A lower bound worked in full for NSiO⁻, (4e, 4o)

The model geometry is linear, with these bond lengths in Å: Si–N 1.58; Si–O 1.56. H is the Coulomb Hamiltonian of 4 electrons in the 4 natural orbitals of a ¹A₁ CASSCF/cc-pVDZ solution, with 13 inner orbitals (9 a₁, 2 b₁, 2 b₂) kept full.

Orbitals (C2v labels; main atomic weights):
1 (b₁), 2 (b₂): π(Si–N); N 2p 68%, Si 3p 26%
3 (b₁), 4 (b₂): π*(Si–N); Si 3p 53%, N 2p 31%, non-valence 10%

With E_pq = Σ_σ a†_pσ a_qσ, and leaving out the constant energy of the nuclei and inner orbitals, H = Σ h_pq E_pq + ½ Σ (pq|rs)(E_pq E_rs − δ_qr E_ps). The integrals below, rounded to whole millihartrees (mEh), define this finite model, whose lower bounds say nothing about the continuum. Those not related to them by permutation symmetry are zero.
h₁₁ = −1451, h₂₂ = −1451, h₃₃ = −1010, h₄₄ = −1010, h₁₃ = 343, h₂₄ = 343
(11|11) = 476, (22|22) = 476, (33|33) = 444, (44|44) = 444, (11|22) = 435, (11|33) = 444, (11|44) = 410, (22|33) = 410, (22|44) = 444, (33|44) = 408
(12|12) = 21, (13|13) = 136, (14|14) = 13, (23|23) = 13, (24|24) = 136, (34|34) = 18
(11|13) = −125, (11|24) = −111, (12|14) = −7, (12|23) = −7, (12|34) = 17, (13|22) = −111, (13|24) = 110, (13|33) = −109, (13|44) = −99, (14|23) = 13, (14|34) = −5, (22|24) = −125, (23|34) = −5, (24|33) = −99, (24|44) = −109

Enclose its lowest singlet energy E by a trial state and a certificate short enough to check.

Energy bounds are rounded outwards (lower ones down, upper ones up), and floors on eigenvalues and the certificate's constant are rounded down. Gaps come from the printed energies.

The determinant Φ with occupations |2200⟩ has E₀ = 2h₁₁ + 2h₂₂ + (11|11) + (22|22) + 4(11|22) − 2(12|12) = −3154. These orthogonal functions have its spin:
E₃₁E₄₂Φ, with squared norm 4 and coupling to Φ 4(13|24) − 2(14|23) = 414
E₃₁²Φ/2, with coupling to Φ (13|13) = 136, lies −2h₁₁ + 2h₃₃ − (11|11) + (33|33) − 4(11|22) + 4(22|33) + 2(12|12) − 2(23|23) = 766 above it
E₄₂²Φ/2, with coupling to Φ (24|24) = 136
E₃₁²E₄₂²Φ/4, with coupling to Φ 0
On Φ and these, H − E₀ has the lower triangle [0; 414, 4090; 136, 406, 766; 136, 406, 0, 766; 0, 414, 136, 136, 1598]. The coefficients 1, −0.07, −0.13, −0.13, 0.04 give E ≤ −3154 − 70.5602/1.055 ≤ −3220.88. Full CI, which is numerically exact, gives E ≤ −3222.878, so the correlation energy E₀ − E is 68.878 mEh.

On 4 electrons, H is a sum over pairs of K = (h + h′)/3 + v, where h and h′ act on the pair's two electrons and v is their repulsion. A singlet has on average 3 singlet and 3 triplet pairs. Each costs at least K's lowest eigenvalue for its spin (the D condition). The normalized pair 11 has 2×(−1451)/3 + 476 = −491.3, and 12 has (−1451 − 1451)/3 + 435 ± 21. Here are K's blocks, as rounded lower triangles, each with a floor on its eigenvalues that was proved by exact elimination.
Singlet 11, 13, 22, 24, 33, 44: [−491.3; −15.1, −240.3; 21.0, −9.9, −491.3; −9.9, 30.0, −15.1, −240.3; 136.0, 7.5, 13.0, −7.1, −229.3; 13.0, −7.1, 136.0, 7.5, 18.0, −229.3] ≥ −561.0
Singlet 12, 14, 23, 34: [−511.3; −3.7, −397.3; −3.7, 127.0, −397.3; 123.0, 10.3, 10.3, −247.3] ≥ −560.2
Triplet 12, 14, 23, 34: [−553.3; 10.3, −423.3; −10.3, −93.0, −423.3; 97.0, 20.3, −20.3, −283.3] ≥ −584.7
Triplet 13, 24: [−512.3; 4.0, −512.3] ≥ −516.4
So E ≥ −3×561.0 − 3×584.7 = −3437.1, a gap of 311% of the correlation energy.

Holes give the Q condition. The full shell has the Fock elements F₁₁ = −1451 + 476 + 2×435 − 21 + 2×444 − 136 + 2×410 − 13 = 1433, F₂₂ = −1451 + 476 + 2×435 − 21 + 2×410 − 13 + 2×444 − 136 = 1433, F₃₃ = −1010 + 444 + 2×444 − 136 + 2×410 − 13 + 2×408 − 18 = 1791, F₄₄ = −1010 + 444 + 2×410 − 13 + 2×444 − 136 + 2×408 − 18 = 1791, F₁₃ = −299 and F₂₄ = −299, and the energy tr(h + F) = 1526. Its 4 holes have −F for h and the same repulsion, and form 3 singlet and 3 triplet pairs.
Singlet 11, 13, 22, 24, 33, 44: [−479.3; −35.8, −494.7; 21.0, −9.9, −479.3; −9.9, 30.0, −35.8, −494.7; 136.0, −13.2, 13.0, −7.1, −750.0; 13.0, −7.1, 136.0, −13.2, 18.0, −750.0] ≥ −816.0
Singlet 12, 14, 23, 34: [−499.3; −18.3, −651.7; −18.3, 127.0, −651.7; 123.0, −4.3, −4.3, −768.0] ≥ −815.9
Triplet 12, 14, 23, 34: [−541.3; −4.3, −677.7; 4.3, −93.0, −677.7; 97.0, 5.7, −5.7, −804.0] ≥ −836.3
Triplet 13, 24: [−766.7; 4.0, −766.7] ≥ −770.7
So E ≥ 1526 − 3×816.0 − 3×836.3 = −3430.9, a gap of 302%.

Subtracting squares first does better. Let γ_pq = ⟨E_pq⟩ and Γ_pq,rs = Σ_στ ⟨a†_pσ a†_qτ a_sτ a_rσ⟩ = Γ_qp,sr = Γ_rs,pq in a real state, so that ⟨H⟩ = Σ h_pq γ_pq + ½ Σ (pr|qs) Γ_pq,rs. ‖B‖² is ⟨B†B⟩ summed over any spin components, P†_pq = a†_p↑a†_q↓ + a†_q↑a†_p↓ (one term if p = q), and σ_pq = a†_p σ a_q with Pauli's matrices.
s₁ = ‖E₂₄ + 0.96E₁₃ + 0.3E₃₁ + 0.29E₄₂‖² = 0.09γ₁₁ + 0.0841γ₂₂ + 0.9216γ₃₃ + γ₄₄ + 1.0116Γ₁₃,₃₁ + 1.0841Γ₂₄,₄₂ + 0.576Γ₁₁,₃₃ + 1.1568Γ₁₂,₃₄ + 2.094Γ₁₄,₃₂ + 0.58Γ₂₂,₄₄
s₂ = ‖P†₂₂ + 0.56P†₁₁ + 0.18P†₄₄ + 0.12P†₃₃‖² = 1.3604 − 0.3136γ₁₁ − γ₂₂ − 0.0144γ₃₃ − 0.0324γ₄₄ + 0.1568Γ₁₁,₁₁ + 0.5Γ₂₂,₂₂ + 0.0072Γ₃₃,₃₃ + 0.0162Γ₄₄,₄₄ + 0.56Γ₁₁,₂₂ + 0.0672Γ₁₁,₃₃ + 0.1008Γ₁₁,₄₄ + 0.12Γ₂₂,₃₃ + 0.18Γ₂₂,₄₄ + 0.0216Γ₃₃,₄₄
s₃ = ‖E₂₃ + 0.77E₁₄ − 0.67E₂₁ − 0.54E₄₃‖² = 0.4489γ₁₁ + 1.2916γ₃₃ + 0.5929γ₄₄ − 1.34γ₁₃ + 0.4489Γ₁₂,₂₁ + 0.5929Γ₁₄,₄₁ + Γ₂₃,₃₂ + 0.2916Γ₃₄,₄₃ − 1.0318Γ₁₁,₂₄ − 1.34Γ₁₂,₂₃ + 1.54Γ₁₃,₄₂ − 0.8316Γ₁₃,₄₄ + 0.7236Γ₁₄,₂₃ − 1.08Γ₂₃,₃₄
s₄ = ‖P†₁₁ − 0.57P†₂₂ + 0.15P†₃₃ − 0.06P†₄₄‖² = 1.351 − γ₁₁ − 0.3249γ₂₂ − 0.0225γ₃₃ − 0.0036γ₄₄ + 0.5Γ₁₁,₁₁ + 0.16245Γ₂₂,₂₂ + 0.01125Γ₃₃,₃₃ + 0.0018Γ₄₄,₄₄ − 0.57Γ₁₁,₂₂ + 0.15Γ₁₁,₃₃ − 0.06Γ₁₁,₄₄ − 0.0855Γ₂₂,₃₃ + 0.0342Γ₂₂,₄₄ − 0.009Γ₃₃,₄₄
s₅ = ‖E₁₂ + 0.65E₃₄ − 0.53E₁₄ − 0.41E₂₃‖² = γ₂₂ + 0.1681γ₃₃ + 0.7034γ₄₄ − 1.06γ₂₄ + Γ₁₂,₂₁ + 0.2809Γ₁₄,₄₁ + 0.1681Γ₂₃,₃₂ + 0.4225Γ₃₄,₄₃ − 1.06Γ₁₂,₄₁ − 0.82Γ₁₃,₂₂ + 0.4346Γ₁₃,₄₂ + 1.3Γ₁₄,₂₃ − 0.689Γ₁₄,₄₃ − 0.533Γ₂₄,₃₃
s₆ = ‖σ₂₂ + 0.65σ₂₄‖² = 3γ₂₂ + 1.2675γ₄₄ + 3.9γ₂₄ − 3Γ₂₂,₂₂ − 0.845Γ₂₄,₂₄ − 0.4225Γ₂₄,₄₂ − 3.9Γ₂₂,₂₄
s₇ = ‖P†₁₃ − 0.95P†₁₁‖² = 2.9025 − 1.9025γ₁₁ − γ₃₃ + 1.9γ₁₃ + 0.45125Γ₁₁,₁₁ + Γ₁₃,₁₃ + Γ₁₃,₃₁ − 1.9Γ₁₁,₁₃
s₈ = ‖E₁₃ − 0.97E₂₄ + 0.01E₃₁‖² = 0.0001γ₁₁ + γ₃₃ + 0.9409γ₄₄ + 1.0001Γ₁₃,₃₁ + 0.9409Γ₂₄,₄₂ + 0.02Γ₁₁,₃₃ − 0.0194Γ₁₂,₃₄ − 1.94Γ₁₄,₃₂
s₉ = ‖E₁₄ + 0.74E₂₃ + 0.71E₁₂ + 0.2E₃₄‖² = 0.5041γ₂₂ + 0.5476γ₃₃ + 1.04γ₄₄ + 1.42γ₂₄ + 0.5041Γ₁₂,₂₁ + Γ₁₄,₄₁ + 0.5476Γ₂₃,₃₂ + 0.04Γ₃₄,₄₃ + 1.42Γ₁₂,₄₁ + 1.0508Γ₁₃,₂₂ + 1.48Γ₁₃,₄₂ + 0.284Γ₁₄,₂₃ + 0.4Γ₁₄,₄₃ + 0.296Γ₂₄,₃₃
s₁₀ = ‖E₂₁ + 0.61E₂₃ + 0.43E₄₃ + 0.39E₁₄‖² = γ₁₁ + 0.557γ₃₃ + 0.1521γ₄₄ + 1.22γ₁₃ + Γ₁₂,₂₁ + 0.1521Γ₁₄,₄₁ + 0.3721Γ₂₃,₃₂ + 0.1849Γ₃₄,₄₃ + 0.78Γ₁₁,₂₄ + 1.22Γ₁₂,₂₃ + 0.4758Γ₁₃,₄₂ + 0.3354Γ₁₃,₄₄ + 0.86Γ₁₄,₂₃ + 0.5246Γ₂₃,₃₄

In ⟨H⟩ − 168.2s₁ − 83s₂ − 19s₃ − 48s₄ − 31s₅ − 6.5s₆ − 13.1s₇ − 45s₈ − 10s₉ − 6s₁₀, these coefficients change:
constant: −1.3604×83 − 1.351×48 − 2.9025×13.1 ≥ −215.79
γ₁₁: −1451 − 0.09×168.2 + 0.3136×83 − 0.4489×19 + 48 + 1.9025×13.1 − 0.0001×45 − 6 ≈ −1381.72
γ₂₂: −1451 − 0.0841×168.2 + 83 + 0.3249×48 − 31 − 3×6.5 − 0.5041×10 ≈ −1422.09
γ₃₃: −1010 − 0.9216×168.2 + 0.0144×83 − 1.2916×19 + 0.0225×48 − 0.1681×31 + 13.1 − 45 − 0.5476×10 − 0.557×6 ≈ −1233.21
γ₄₄: −1010 − 168.2 + 0.0324×83 − 0.5929×19 + 0.0036×48 − 0.7034×31 − 1.2675×6.5 − 0.9409×45 − 1.04×10 − 0.1521×6 ≈ −1270.3
γ₁₃: 686 + 1.34×19 − 1.9×13.1 − 1.22×6 = 679.25
γ₂₄: 686 + 1.06×31 − 3.9×6.5 − 1.42×10 = 679.31
Γ₁₁,₁₁: 238 − 0.1568×83 − 0.5×48 − 0.45125×13.1 ≈ 195.07
Γ₁₂,₂₁: 21 − 0.4489×19 − 31 − 0.5041×10 − 6 ≈ −29.57
Γ₁₃,₁₃: 444 − 13.1 = 430.9
Γ₁₃,₃₁: 136 − 1.0116×168.2 − 13.1 − 1.0001×45 ≈ −92.26
Γ₁₄,₄₁: 13 − 0.5929×19 − 0.2809×31 − 10 − 0.1521×6 ≈ −17.89
Γ₂₂,₂₂: 238 − 0.5×83 − 0.16245×48 + 3×6.5 ≈ 208.2
Γ₂₃,₃₂: 13 − 19 − 0.1681×31 − 0.5476×10 − 0.3721×6 ≈ −18.92
Γ₂₄,₂₄: 444 + 0.845×6.5 ≈ 449.49
Γ₂₄,₄₂: 136 − 1.0841×168.2 + 0.4225×6.5 − 0.9409×45 ≈ −85.94
Γ₃₃,₃₃: 222 − 0.0072×83 − 0.01125×48 ≈ 220.86
Γ₃₄,₄₃: 18 − 0.2916×19 − 0.4225×31 − 0.04×10 − 0.1849×6 ≈ −2.15
Γ₄₄,₄₄: 222 − 0.0162×83 − 0.0018×48 ≈ 220.57
Γ₁₁,₁₃: −250 + 1.9×13.1 = −225.11
Γ₁₁,₂₂: 21 − 0.56×83 + 0.57×48 = 1.88
Γ₁₁,₂₄: −14 + 1.0318×19 − 0.78×6 ≈ 0.92
Γ₁₁,₃₃: 136 − 0.576×168.2 − 0.0672×83 − 0.15×48 − 0.02×45 ≈ 25.44
Γ₁₁,₄₄: 13 − 0.1008×83 + 0.06×48 ≈ 7.51
Γ₁₂,₂₃: −14 + 1.34×19 − 1.22×6 = 4.14
Γ₁₂,₃₄: 220 − 1.1568×168.2 + 0.0194×45 ≈ 26.3
Γ₁₂,₄₁: −14 + 1.06×31 − 1.42×10 = 4.66
Γ₁₃,₂₂: −14 + 0.82×31 − 1.0508×10 ≈ 0.91
Γ₁₃,₄₂: 26 − 1.54×19 − 0.4346×31 − 1.48×10 − 0.4758×6 ≈ −34.39
Γ₁₃,₄₄: −10 + 0.8316×19 − 0.3354×6 ≈ 3.79
Γ₁₄,₂₃: 34 − 0.7236×19 − 1.3×31 − 0.284×10 − 0.86×6 ≈ −28.05
Γ₁₄,₃₂: 220 − 2.094×168.2 + 1.94×45 ≈ −44.91
Γ₁₄,₄₃: −10 + 0.689×31 − 0.4×10 ≈ 7.36
Γ₂₂,₂₄: −250 + 3.9×6.5 = −224.65
Γ₂₂,₃₃: 13 − 0.12×83 + 0.0855×48 ≈ 7.14
Γ₂₂,₄₄: 136 − 0.58×168.2 − 0.18×83 − 0.0342×48 ≈ 21.86
Γ₂₃,₃₄: −10 + 1.08×19 − 0.5246×6 ≈ 7.37
Γ₂₄,₃₃: −10 + 0.533×31 − 0.296×10 ≈ 3.56
Γ₃₃,₄₄: 18 − 0.0216×83 + 0.009×48 ≈ 16.64
Sharing each, unrounded, among its equal moments gives new integrals, and a new K.
Singlet 11, 13, 22, 24, 33, 44: [−531.00; 0.92, −533.00; 1.88, 0.64, −531.66; 0.65, −0.19, 1.26, −533.91; 25.44, 5.95, 7.14, 2.52, −380.41; 7.51, 2.68, 21.86, 5.97, 16.64, −405.73] ≥ −535.54
Singlet 12, 14, 23, 34: [−529.17; 4.55, −491.89; 4.28, −36.48, −494.02; 26.15, 17.89, 17.90, −428.65] ≥ −535.59
Triplet 12, 14, 23, 34: [−470.03; −0.11, −456.12; −0.14, 8.43, −456.18; 0.15, 10.53, −10.53, −424.36] ≥ −470.04
Triplet 13, 24: [−348.49; 34.19, −362.03] ≥ −390.12
So E ≥ −215.79 − 3×535.59 − 3×470.04 = −3232.68, a gap of 14%, and with the short trial state −3232.68 ≤ E ≤ −3220.88.

What each square buys, with the weights optimized afresh each time:
square | E ≥ with those up to it | E ≥ with all but it
s₁ | −3292.7 | −3414.4
s₂ | −3274.4 | −3279.3
s₃ | −3258.7 | −3241.9
s₄ | −3256.3 | −3245.7
s₅ | −3254.9 | −3247.2
s₆ | −3242.1 | −3240.5
s₇ | −3235.8 | −3239.5
s₈ | −3234.5 | −3235.6
s₉ | −3232.9 | −3234.5
s₁₀ | −3232.3 | −3232.9

A semidefinite program over all squares of aa, a†a† and a†a (DQG) certifies −3225.10 (a gap of 3.2%, in 0.07 s). Adding T1 and T2′, the sums of two squares of cubic operators whose three-electron terms cancel, gives −3223.539 (a gap of 0.96%, in 0.2 s).